Relaxation rate of a birth–death process with self-repressed production

A count n = 0, 1, 2, … rises by one at rate b(n) = 0.5n(n − 1) + 10/(n + 6) (pairwise autocatalysis + self-repressed production) and falls by one at rate d(n) = 0.1n(n − 1)(n − 2) + 0.25n(n + 4) (three-body loss + recombination with an excess partner). Bound the generator's gap Δ, with no cut-off on n.

Bounds are rounded outwards (lower ones down, upper ones up). Percentages come from the printed bounds.

For any observable f, the differences f(n+1) − f(n) decay under a tridiagonal matrix whose row n is −d(n), a(n) = b(n) + d(n+1), −b(n+1). Constants drop out, so its lowest level is Δ. A positive trial vector with successive ratios v(n) gives Chen's Barta-type bound Δ ≥ inf κ(n), κ = a(n) − d(n)/v(n−1) − b(n+1)v(n).
With v = 1, κ = (6n⁴ + 62n³ + 69n² − 347n + 1250)/[20(n + 6)(n + 7)], and runs 125/84, 13/14, 89/90, 1.66, 2.94, 4.83, …. Its least value is at n = 1, so Δ ≥ 13/14.

From π(n+1)/π(n) = b(n)/d(n+1), the equilibrium π runs 0.296, 0.395, 0.188, 0.072, 0.029, 0.012, 0.0047, …, with median 1. Hardy's inequality gives Δ ≥ 1/(4B), where B is the largest product of a tail's probability and the resistance Σ1/(πb) between it and the median. From the unrounded π, the largest on each side are 1/b(0) = 3/5 for n = 0 and 0.308 × 1.77 for n ≥ 2. So Δ ≥ 1/(4 × 0.6) ≥ 0.416.

To force κ ≥ x, take p(n) = b(n+1)v(n) from the pivots p(n) = a(n) − x − b(n)d(n)/p(n−1). Long values of b, d and a are shown to five digits, but used unrounded:
n | b | d | a | p at x = 1.43, rounded down | at 1.44, up
0 | 5/3 | 0 | 35/12 | 1.486 | 1.477
1 | 10/7 | 1.25 | 31/7 | 1.796 | 1.78
2 | 2.25 | 3 | 8.1 | 2.911 | 2.868
3 | 37/9 | 5.85 | 653/45 | 4.819 | 4.686
4 | 7 | 10.4 | 24.25 | 7.713 | 7.275
5 | 120/11 | 17.25 | 417/11 | 12.08 | 10.61
6 | 95/6 | 27 | 673/12 | 19.26 | 14.36
7 | 283/13 | 40.25 | 5159/65 | 32.44 | 16.92
8 | 201/7 | 57.6 | 108.36 | – | 9.174
9 | 110/3 | 79.65 | 431/3 | – | −176.1
As p(7) ≥ b(8), continue with v = 1. Then κ(8 + j) − 1.43 ≥ (15j⁴ + 635j³ + 9581j² + 60299j + 133010)/[50(j + 14)(j + 15)] ≥ 0, so Δ ≥ 1.43. The pivot −176.1 shows that a finite block has a level at or below 1.44, so Δ ≤ 1.44.

The same two tests, with x optimized:
pivots kept | tail v | Δ ≥ | Δ ≤ | width over the best upper bound | seconds
2 | 1 | 0.988 | 2.14 | 80% | 0.1
4 | 1 | 1.20 | 1.61 | 29% | 0.1
6 | 1 | 1.395 | 1.473 | 5.4% | 0.2
8 | 1 | 1.4338 | 1.4436 | 0.68% | 0.1
10 | 1 | 1.43780 | 1.43880 | 0.070% | 0.1
12 | 1 | 1.43814 | 1.43823 | 0.0063% | 0.1
14 | 1 | 1.43816 | 1.43817 | <0.001% | 0.1

So 1.43816 ≤ Δ ≤ 1.43817, a width of under 0.001% of the upper bound. Hardy reaches 29% of that bound, and v = 1 reaches 65%. The test function n has ⟨b⟩/Var n ≈ 2.26/1.42, about 1.11 times that bound (uncertified).